Three-photon Rabi model with a Kerr term: lowest level of a sector

A doublet (σz = ±1, σ₊ = σ₋† = |↑⟩⟨↓|) couples to an untruncated oscillator a. In units of a's quantum,
H = a†a + 0.5σz + 0.02a†²a² + 0.1(a³ + a†³)(σ₊ + σ₋).
Enclose the lowest energy E among the states that H connects to |0,↓⟩ (no quanta).

Bounds are rounded outwards (lower ones down, upper ones up). Gaps, misses and percentage errors come from the printed numbers.

a³σ₊ annihilates |0,↓⟩, and a†³σ₊ and a†³σ₋ alternately generate |0,↓⟩, |3,↑⟩, |6,↓⟩, |9,↑⟩, |12,↓⟩, …. In this chain d(n) = ⟨n|H|n⟩ and β(n) = ⟨n−1|H|n⟩², counting sites from 0.
|6j,↓⟩: d(2j) = 6j − 0.5 + 0.02(6j)(6j−1) = 0.72j² + 5.88j − 0.5, β(2j) = 0.01(6j)(6j−1)(6j−2).
|6j+3,↑⟩: d(2j+1) = (6j+3) + 0.5 + 0.02(6j+3)(6j+2) = 0.72j² + 6.6j + 3.62, β(2j+1) = 0.01(6j+3)(6j+2)(6j+1).
Thus d = −0.5, 3.62, 6.1, 10.94, 14.14, 19.7, 23.62, 29.9, … and β = 0, 0.06, 1.2, 5.04, 13.2, 27.3, 48.96, 79.8, ….

For any weight q > 0, a link can lower the energy by at most qψ(n)² + (β/q)ψ(n−1)², by a completed square. So H ≥ diag R, with R(n) = d(n) − q(n) − β(n+1)/q(n+1) and q(0) = 0. The weights q(2j) = 0.02(6j)(6j−1) and q(2j+1) = 0.02(6j+3)(6j+2) give
R(2j) = 0.72j² + 5.88j − 0.5 − 0.02(6j)(6j−1) − 0.5(6j+1) = 3j − 1,
R(2j+1) = 0.72j² + 6.6j + 3.62 − 0.02(6j+3)(6j+2) − 0.5(6j+4) = 3j + 1.5.
So R = −1, 1.5, 2, 4.5, 5, … and E ≥ R(0) = −1.

Now keep sites 0 to 3 exact. Beyond site 3, R(n) ≥ R(4) = 5 ≥ x = −0.5154, so there the pivots of H − x, eliminated inwards by p(n) = d(n) − x − β(n+1)/p(n+1), are at least q(n). From q(4) = 2.64, rounding down:
p(3): 11.4554 − 13.2/2.64 → 6.4554
p(2): 6.6154 − 5.04/6.4554 → 5.8346
p(1): 4.1354 − 1.2/5.8346 → 3.9297
p(0): 0.0154 − 0.06/3.9297 → 0.0001
All are positive, so E ≥ −0.5154. The state ψ = (100, −6, 1) has Σψ² = 10037 and Σdψ² = −5000 + 130.32 + 6.1 = −4863.58, and the links subtract 2(600√0.06 + 6√1.2) ≥ 307, so ⟨H⟩ ≤ (−4863.58 − 307)/10037 ≤ −0.5151.

The coupling lowers the level by S = d(0) − E ≈ 0.0152. Each row is a separate certificate, whose pivots keep more digits than the worked ones.
last site kept | lower (pivots) | upper (chain cut there) | gap/S | time
1 | −0.528 | −0.514 | 0.92 | 4 ms
2 | −0.51600 | −0.51517 | 0.055 | 6 ms
3 | −0.515269 | −0.515224 | 0.0030 | 6 ms
4 | −0.5152339 | −0.5152295 | 2.9e-4 | 6 ms
5 | −0.51523044 | −0.51523003 | 2.7e-5 | 5 ms
6 | −0.515230149 | −0.515230097 | 3.4e-6 | 7 ms

The bound −1 misses by 3189% of S, of which 2.1% is ⟨R⟩ − R(0) and 97.9% the dropped squares. Uncertified, ⟨a†a⟩ ≈ 0.0123 and ⟨σz⟩ ≈ −0.992.

Second-order perturbation theory about site 0 gives −0.5 − 0.06/4.12 ≈ −0.514563, which is too high by 4.4% of S. Fourth order adds (0.06/4.12²)(0.06/4.12 − 1.2/6.6) ≈ −0.000591, and the sum, −0.515154, is too high by 0.50% of S. Without the odd links (rotating-wave approximation) the lowest level is the unpaired |0,↓⟩, at −0.5, which is too high by 100% of S.

With the couplings scaled by λ, new round weights, and the miss and S taken from each row's upper bound:
λ | bound from the least R | E | its miss/S
0.25 | −0.531250 | [−0.500913, −0.500912] | 3327%
0.5 | −0.62500 | [−0.50368, −0.50367] | 3306%
1.5 | −14.72 | [−8.78, −8.77] | 72%